CH₂⁷⁺ as an isosceles triangle with an apex of 90°: a lower bound from the local energy, built term by term

An electron moves around these fixed nuclei, with positions (x, y, z) in bohr:
  1: charge 6 at (−0.004, 0, 0)
  2: charge 1 at (0.42, 0.424, 0)
  3: charge 1 at (0.42, −0.424, 0)
E is the ground-state energy. In atomic units, without the constant repulsion between the nuclei, H = −∇²/2 + V, where V is the sum over the nuclei of −(charge)/(distance from the nucleus). Write Δ for ∇².
A variational calculation with many Gaussians gives E ≈ −21.352 (computed). The task is to prove a lower bound without a basis set.

Terms that are alike share a coefficient, and are written as sums:
  Σ_A is over nucleus 1
  Σ_B is over nuclei 2 and 3
  Σ_K is over the pairs (1, 2) and (1, 3), 0.60 apart
  Σ_L is over the pair (2, 3), 0.85 apart
  Σ_T is over the triple (1, 2, 3)
Inside a sum, a, b and d are the electron's distances from the first, second and third nucleus. So |∇a| = 1 and Δa = 2/a, and c = ∇a·∇b is the cosine of the angle between the directions to the two nuclei. Also r² = x² + y² + z².

The local energy of φ = exp(−S) is
  W = Hφ/φ = V + ΔS/2 − |∇S|²/2.
For any state ψ, integration by parts gives ⟨ψ|H − W|ψ⟩ = ∫|∇ψ − ψ∇φ/φ|²/2 ≥ 0, so E ≥ inf W (Barta's inequality). Here S must be finite inside the region. It may have cusps, but no kink across a surface, which would add a delta function to W. W is concave in the coefficients of S, so optimizing them is a convex problem with one constraint for each configuration, and only a few constraints are active. Adding a multiple of f to S changes W at the rate Δf/2 − ∇S·∇f. It can raise the best bound by at most its coefficient times the sum of these rates, weighted by the active constraints' Lagrange multipliers. Limits are for ε → 0⁺. Where W diverges, the constraint is that its leading coefficient is not negative, and the rates are those of that coefficient. The rates use the printed coefficients. Multipliers and optimized values are only computed. The multipliers add up to 1, apart from those where W diverges, and negligible ones are left out. “Proved” means that W ≥ the bound was verified for all configurations by interval arithmetic on boxes, with 1/r as a coordinate far away, and with each pole bounded through its coefficient. Proved bounds are rounded down, and the gaps and their percentages come from the bounds and E as printed.

Start with S = α Σ_A(a) + β Σ_B(a), a product of orbitals on all the nuclei. W's poles at the nuclei must not be negative, so α ≥ 6 and β ≥ 1. But far away all the ∇a are parallel, so |∇S|² tends to at least 64, and the best bound is only −32. S needs each cusp only near its own nucleus.

Each new term comes from a scan of simple ones, with additive constants sized from the variational calculation. Every candidate in turn is added, with all the coefficients roughly optimized, and one is picked by how close its bound comes to the computed E, with a penalty for a long formula. The other candidates shown are sampled afterwards, favouring those that gain, but leaving out any that beat it or nearly tie. Pairs of the candidates shown are tried too, though some may be skipped. A pair is kept only if it looks clearly better than those tried that include the term picked and have no tiny coefficient. The search also tries dropping a term that it added earlier. These tries are reported only when they are adopted.

Round 1. About 180 candidates are tried for a term γf, including these:
  f = ln(10 Σ_A(exp(−3a)) + Σ_B(exp(−3a))).
  f = ln(2 Σ_A(exp(−5a)) + Σ_B(exp(−5a))).
  f = Σ_A(√(0.1 + a²)), Δf = Σ_A(3/√(0.1 + a²) − a²/((0.1 + a²)√(0.1 + a²))).
  f = (x³ − 3xy²)/(0.1 + r²)², Δf = −36x³/(0.1 + r²)³ + 108xy²/(0.1 + r²)³ + 24r²x³/(0.1 + r²)⁴ − 72r²xy²/(0.1 + r²)⁴.
  f = ln(0.7 Σ_A(exp(−8a)) + Σ_B(exp(−8a))).
  f = Σ_L((a − b)²), Δf = Σ_L(12 − 4a/b − 4b/a − 4c).
With all the coefficients optimized again:
  f | best γ | bound
  ln(10 Σ_A(exp(−3a)) + Σ_B(exp(−3a))) | −0.91 | −21.55
  ln(2 Σ_A(exp(−5a)) + Σ_B(exp(−5a))) | −0.20 | −21.67
  Σ_A(√(0.1 + a²)) | −0.36 | −29.28
  (x³ − 3xy²)/(0.1 + r²)² | no gain (meaning under about 1% of what is left to gain)
  ln(0.7 Σ_A(exp(−8a)) + Σ_B(exp(−8a))) | −0.11 | −22.06
  Σ_L((a − b)²) | −0.47 | −24.05
Keep ln(10 Σ_A(exp(−3a)) + Σ_B(exp(−3a))), so that S = α Σ_A(a) + β Σ_B(a) + γ ln(10 Σ_A(exp(−3a)) + Σ_B(exp(−3a))).
With γ = −0.9, β = 0.05 and α = 3.42, E ≥ −21.57 is proved, which leaves a gap of 0.22 to the computed E.
At the optimum, the active constraints are:
  (1) (0.24, 0, 0.17), 0.30 from nucleus 1: multiplier 0.58
  (2) (−0.11, 0, 0), 0.11 from nucleus 1: multiplier 0.42

Round 2. About 180 candidates are tried for a term δf, including these:
  f = Σ_K((a − b)³), Δf = Σ_K(−6a²/b + 30a + 6b²/a − 30b − 12ac + 12bc).
  f = x²/√(0.01 + r²), Δf = −7x²/((0.01 + r²)√(0.01 + r²)) + 3r²x²/((0.01 + r²)²√(0.01 + r²)) + 2/√(0.01 + r²).
  f = Σ_B(ln(0.5 + a)), Δf = Σ_B(2/(a(0.5 + a)) − 1/(0.5 + a)²).
  f = ln(0.5 Σ_A(exp(−12a)) + Σ_B(exp(−12a))).
  f = Σ_K(ln(a + b)), Δf = Σ_K(2/(a(a + b)) + 2/(b(a + b)) − 2(1 + c)/(a + b)²).
With all the coefficients optimized again:
  f | rates at (1), (2) | weighted sum | best δ | bound
  Σ_K((a − b)³) | −3.7, 11 | 2.5 | 0.0094 | −21.537
  x²/√(0.01 + r²) | −4.8, −9.8 | −6.9 | −0.0056 | −21.528
  Σ_B(ln(0.5 + a)) | 4.1, −6.4 | −0.31 | −0.16 | −21.530
  ln(0.5 Σ_A(exp(−12a)) + Σ_B(exp(−12a))) | 49, −39 | 12 | 0.0032 | −21.531
  Σ_K(ln(a + b)) | −2.6, −6.0 | −4.0 | −0.032 | −21.434
Keep Σ_K(ln(a + b)), so that S = α Σ_A(a) + β Σ_B(a) + γ ln(10 Σ_A(exp(−3a)) + Σ_B(exp(−3a))) + δ Σ_K(ln(a + b)).
With δ = −0.033, γ = −0.9, β = 0.097 and α = 3.497, E ≥ −21.436 is proved, which leaves a gap of 0.084.
At the optimum, the active constraints are:
  (1) (0.19, 0, 0.29), 0.35 from nucleus 1: multiplier 0.89
  (2) (−0.17, 0, 0), 0.17 from nucleus 1: multiplier 0.11
  (3) (ε − 0.004, 0, 0), on nucleus 1: εW → α − 2.9γ + 3.34δ − 6 (to three digits), multiplier 2.7

Round 3. About 170 candidates are tried for a term ηf, including these:
  f = (x³ − 3xy²)/(0.05 + r²)³, Δf = −54x³/(0.05 + r²)⁴ + 162xy²/(0.05 + r²)⁴ + 48r²x³/(0.05 + r²)⁵ − 144r²xy²/(0.05 + r²)⁵.
  f = Σ_K(a/(a + b)), Δf = Σ_K(2/(a(a + b)) − 2(2 + c)/(a + b)² − 2a/(b(a + b)²) + 4a(1 + c)/(a + b)³).
  f = x²/(0.1 + r²)², Δf = 2/(0.1 + r²)² − 28x²/(0.1 + r²)³ + 24r²x²/(0.1 + r²)⁴.
  f = Σ_K(1/(0.05 + ab)), Δf = Σ_K(−2a/(b(0.05 + ab)²) − 2b/(a(0.05 + ab)²) − 2c/(0.05 + ab)² + 2a²/(0.05 + ab)³ + 2b²/(0.05 + ab)³ + 4abc/(0.05 + ab)³).
  f = ln(2 Σ_A(exp(−5a)) + Σ_B(exp(−5a))).
With all the coefficients optimized again:
  f | rates at (1), (2), (3) | weighted sum | best η | bound
  (x³ − 3xy²)/(0.05 + r²)³ | −49, 2600, 0 | 240 | no gain
  Σ_K(a/(a + b)) | −5.2, −1.7, 3.3 | 4.1 | 0.0061 | −21.418
  x²/(0.1 + r²)² | −1.0, −160, 0 | −18 | −0.00024 | −21.432
  Σ_K(1/(0.05 + ab)) | 110, 300, −480 | −1200 | −0.000053 | −21.400
  ln(2 Σ_A(exp(−5a)) + Σ_B(exp(−5a))) | 15.2, 2.15, −4.76 | 0.91 | 0.074 | −21.391
Keep ln(2 Σ_A(exp(−5a)) + Σ_B(exp(−5a))), so that S = α Σ_A(a) + β Σ_B(a) + γ ln(10 Σ_A(exp(−3a)) + Σ_B(exp(−3a))) + δ Σ_K(ln(a + b)) + η ln(2 Σ_A(exp(−5a)) + Σ_B(exp(−5a))).
With η = 0.074, δ = −0.034, γ = −1.312, β = 0.0804 and α = 2.656, E ≥ −21.392 is proved, which leaves a gap of 0.040.
At the optimum, the active constraints are:
  (1) (0.07, 0, 0.27), 0.28 from nucleus 1: multiplier 0.89
  (2) (0.26, 0.25, 0), 0.24 from nucleus 2: multiplier 0.08
  (3) (−0.18, 0, 0), 0.18 from nucleus 1: multiplier 0.03
  (4) (ε − 0.004, 0, 0), on nucleus 1: εW → α − 2.9γ + 3.34δ − 4.76η − 6 (to three digits), multiplier 2.5

Round 4. About 170 candidates are tried for a term ζf, including these:
  f = Σ_T(ln(a + b + d)).
  f = ln(0.05 + r²), Δf = 6/(0.05 + r²) − 4r²/(0.05 + r²)².
  f = x²/(0.1 + r²)².
  f = Σ_T(1/(a + b + d)).
  f = Σ_K((a − b)⁴), Δf = Σ_K(8(a − b)³/a − 8(a − b)³/b + 24(1 − c)(a − b)²).
  f = Σ_A(√(0.01 + a²)), Δf = Σ_A(3/√(0.01 + a²) − a²/((0.01 + a²)√(0.01 + a²))).
  f = Σ_L(ln(a² + b²)), Δf = Σ_L(12/(a² + b²) − 4a²/(a² + b²)² − 4b²/(a² + b²)² − 8abc/(a² + b²)²).
The rates are left out, because not all their weighted sums are reliable.
With all the coefficients optimized again:
  f | best ζ | bound
  Σ_T(ln(a + b + d)) | −0.0065 | −21.389
  ln(0.05 + r²) | −0.0025 | −21.380
  x²/(0.1 + r²)² | 0.000039 | −21.390
  Σ_T(1/(a + b + d)) | 0.0043 | −21.389
  Σ_K((a − b)⁴) | −0.0073 | −21.379
  Σ_A(√(0.01 + a²)) | −0.011 | −21.381
  Σ_L(ln(a² + b²)) | −0.0019 | −21.390
Keep Σ_K((a − b)⁴), so that S = α Σ_A(a) + β Σ_B(a) + γ ln(10 Σ_A(exp(−3a)) + Σ_B(exp(−3a))) + δ Σ_K(ln(a + b)) + η ln(2 Σ_A(exp(−5a)) + Σ_B(exp(−5a))) + ζ Σ_K((a − b)⁴).
With ζ = −0.007, η = 0.044, δ = −0.036, γ = −1.08, β = 0.0943 and α = 3.182, E ≥ −21.38 is proved, which leaves a gap of 0.028.

In all, S = 3.182 Σ_A(a) + 0.0943 Σ_B(a) − 1.08 ln(10 Σ_A(exp(−3a)) + Σ_B(exp(−3a))) − 0.036 Σ_K(ln(a + b)) + 0.044 ln(2 Σ_A(exp(−5a)) + Σ_B(exp(−5a))) − 0.007 Σ_K((a − b)⁴)
gives E ≥ −21.38. The gap is 0.13% of the binding energy, −E.